Choosing moments to bound the energy of a C₁₁H₁₁ radical with one hexagon in the Hubbard model

The molecule is C₁₁H₁₁, with the SMILES [CH2]C=CC=Cc1ccccc1. Its 11 carbons, numbered in that order, have one π orbital each, and the 11 bonds are 1–2–…–11 and 6–11. The Hamiltonian is H = −t Σ hᵢⱼ + U Σ nᵢ↑nᵢ↓, where hᵢⱼ = Σσ (c†ᵢσ cⱼσ + h.c.) hops along a bond. Here t = 1 and U = 2, so energies are in units of t.

E₀ is the lowest energy of this finite lattice model with 11 π electrons. Which of 11 families of constraints raise a lower bound on it most?

Bounds are rounded outwards (lower ones down, upper ones up). Unless stated otherwise, gaps and percentages come from the printed numbers.

The Hückel levels are ±2.157, ±1.732, ±1.314, ±1, ±0.789 and 0, so 11 free electrons leave an open shell, with one in the orbital at 0, at a total of −13.98. With the interaction, the best determinant found gives E₀ ≤ −8.7066, and a Lanczos vector of spin 1/2 over 213,444 determinants gives E₀ ≤ −9.3930. Their difference, 0.6864, serves as the correlation energy.

A ground state chosen with total Sᶻ = ½ makes the matrix ⟨A†B⟩ positive semidefinite for A, B in any list of operators, and has ⟨A†(Σnᵢ − 11)⟩ = ⟨A†(Sᶻ − ½)⟩ = 0, so the least ⟨H⟩ under these conditions is a lower bound. The first list has 1, cᵢσ, nᵢ, nᵢ↑nᵢ↓, cᵢ↑cᵢ↓, the spins Sᵢ and their adjoints. Averaging over particle–hole conjugation and the symmetry (7↔11, 8↔10) leaves 328 unknown moments, and the bound is −13.9834, which up to rounding is no better than dropping the interaction. No state has the optimal moments found. They make atom 2 empty, single and double with probabilities p₀ = 0.000, p₁ = 1.000 and p₂ = 0.000, for which Cauchy–Schwarz limits √(⟨h₁₂⟩² + ⟨h₂₃⟩²) to √(8p₁)(√p₀ + √p₂) = 0.00, yet they have √(1.621² + 1.102²) = 1.96.

At atom 6 the equations of motion are
  [c₆↑, H] = −c₅↑ − c₇↑ − c₁₁↑ + 2n₆↓c₆↑,
  [n₆↓c₆↑, H] = 2n₆↓c₆↑ − (n₆↓c₅↑ − S⁻₆c₅↓ + c†₅↓c₆↑c₆↓) − (n₆↓c₇↑ − S⁻₆c₇↓ + c†₇↓c₆↑c₆↓) − (n₆↓c₁₁↑ − S⁻₆c₁₁↓ + c†₁₁↓c₆↑c₆↓).
They suggest some of these 11 candidates, each taken together with adjoints, spin-rotated images and i ↔ j:
- Hubbard operators: nᵢ↓cᵢ↑ on the 11 atoms
- bond hops: c†ᵢσ cⱼσ′ on the 11 bonds
- bond pairs: cᵢσ cⱼσ′ on the 11 bonds
- spin-dressed electrons: Sᶻᵢcⱼ↑ + S⁻ᵢcⱼ↓ on the 11 bonds
- charge-dressed electrons: nᵢcⱼ↑ on the 11 bonds
- pair-dressed holes: c†ⱼ↓cᵢ↑cᵢ↓ on the 11 bonds
- spin twists: Sᵢ×Sⱼ on the 11 bonds
- distant spin dressings: Sᶻᵢcₖ↑ + S⁻ᵢcₖ↓ on the 12 pairs i, k two bonds apart
- distant charge dressings: nᵢcₖ↑ on the 12 pairs i, k two bonds apart
- three-site density matrices: ρ ⪰ 0 on the 12 connected triples
- stationarity conditions: ⟨[H, A†B]⟩ = 0, true of any eigenstate, for A and B of the form cᵢ↑ or nᵢ↓cᵢ↑

Each round tries every candidate left. The table gives the share of the remaining gap that it closes, and the best is kept. A row ends when its family is kept, and too large means over 3500 moments. We stop after six rounds. Figures for sets whose bounds aren't printed use unrounded values.

candidate | round 1 | round 2 | round 3 | round 4 | round 5 | round 6
Hubbard operators | 91%
bond hops | 86% | 6% | 7% | 4% | 3% | too large
bond pairs | 47% | 0% | 0% | 0% | 0% | 0%
spin-dressed electrons | 0% | 55%
charge-dressed electrons | 57% | 25% | 11% | 12%
pair-dressed holes | 48% | 10% | 6% | 6% | 39%
spin twists | 0% | 0% | 1% | 1% | 0.2% | 0%
distant spin dressings | 0% | 29% | 33%
distant charge dressings | 4% | 10% | 8% | 6% | 29% | too large
three-site density matrices | 77% | 20% | 14% | 12% | 21% | too large
stationarity conditions | 0% | 0.1% | 1% | 0.5% | 0.3% | 11%

round | added | moments | largest block | seconds for the kept set | E₀ ≥ | gap/correlation energy
1 | Hubbard operators | 443 | 18 | 0.07 | −9.8177 | 62%
2 | spin-dressed electrons | 833 | 34 | 0.3 | −9.5829 | 28%
3 | distant spin dressings | 1500 | 50 | 1.3 | −9.5196 | 18%
4 | charge-dressed electrons | 2285 | 66 | 3.5 | −9.5042 | 16%
5 | pair-dressed holes | 3266 | 82 | 7.2 | −9.4606 | 9.8%
6 | stationarity conditions | 3266 | 82 | 8.6 | −9.4533 | 8.8%

The spin-dressed electrons work together with the Hubbard operators: they raise the bound by under 0.001 in round 1, but by 0.2348 in round 2. Once the Hubbard operators are in, the gain from bond hops falls from 3.964 to 0.026. Leaving one family out of the final set multiplies its gap by 8.3 (Hubbard operators), 3.1 (spin-dressed electrons), 1.57 (distant spin dressings), 1.78 (charge-dressed electrons), 1.84 (pair-dressed holes) and 1.12 (stationarity conditions).

Here are some uncertified moments of the optima found, beside the symmetry-averaged trial state's. Spin correlations are left out where the energy needn't fix them yet.

moment | round 1 | round 2 | round 6 | trial state
⟨n₁↑n₁↓⟩ | 0.103 | 0.119 | 0.127 | 0.130
⟨n₂↑n₂↓⟩ | 0.161 | 0.167 | 0.169 | 0.171
⟨n₃↑n₃↓⟩ | 0.133 | 0.150 | 0.156 | 0.159
⟨n₄↑n₄↓⟩ | 0.149 | 0.163 | 0.171 | 0.175
⟨n₅↑n₅↓⟩ | 0.129 | 0.149 | 0.153 | 0.158
⟨n₆↑n₆↓⟩ | 0.170 | 0.183 | 0.189 | 0.195
⟨n₇↑n₇↓⟩ | 0.143 | 0.161 | 0.171 | 0.179
⟨h₁₂⟩ | 1.431 | 1.444 | 1.467 | 1.476
⟨h₂₃⟩ | 1.093 | 1.074 | 1.043 | 1.039
⟨h₃₄⟩ | 1.170 | 1.177 | 1.176 | 1.169
⟨h₄₅⟩ | 1.240 | 1.264 | 1.277 | 1.291
⟨h₅₆⟩ | 0.955 | 0.934 | 0.898 | 0.872
⟨h₆₇⟩ | 1.077 | 1.095 | 1.112 | 1.129
⟨h₇₈⟩ | 1.266 | 1.283 | 1.285 | 1.293
⟨S₁·S₂⟩ | – | −0.373 | −0.374 | −0.374
⟨S₂·S₃⟩ | – | −0.220 | −0.191 | −0.184
⟨S₃·S₄⟩ | – | −0.251 | −0.243 | −0.229
⟨S₄·S₅⟩ | – | −0.287 | −0.284 | −0.276
⟨S₅·S₆⟩ | – | −0.165 | −0.139 | −0.116
⟨S₆·S₇⟩ | – | −0.211 | −0.196 | −0.188

With the multipliers checked in interval arithmetic, the families kept give −9.4533 ≤ E₀ ≤ −9.3930. For other values of U, here is the bracket with the first list and Hubbard operators, and the share of it that one more family closes.

U | 1 | 4 | 8 | 16
E₀ ≤ | −11.486 | −6.402 | −3.618 | −1.880
E₀ ≥ | −11.625 | −7.292 | −4.583 | −2.510
bond hops | 3% | 4% | 2% | 1%
bond pairs | 0% | 0% | 0% | 0.1%
spin-dressed electrons | 53% | 52% | 52% | 54%
charge-dressed electrons | 30% | 20% | 14% | 9%
pair-dressed holes | 14% | 7% | 5% | 3%
spin twists | 0% | 0% | 0% | 0%
distant spin dressings | 33% | 23% | 16% | 8%
distant charge dressings | 15% | 4% | 1% | 0.1%
three-site density matrices | 16% | 24% | 37% | 52%
stationarity conditions | 0.1% | 0.1% | 0.2% | 1%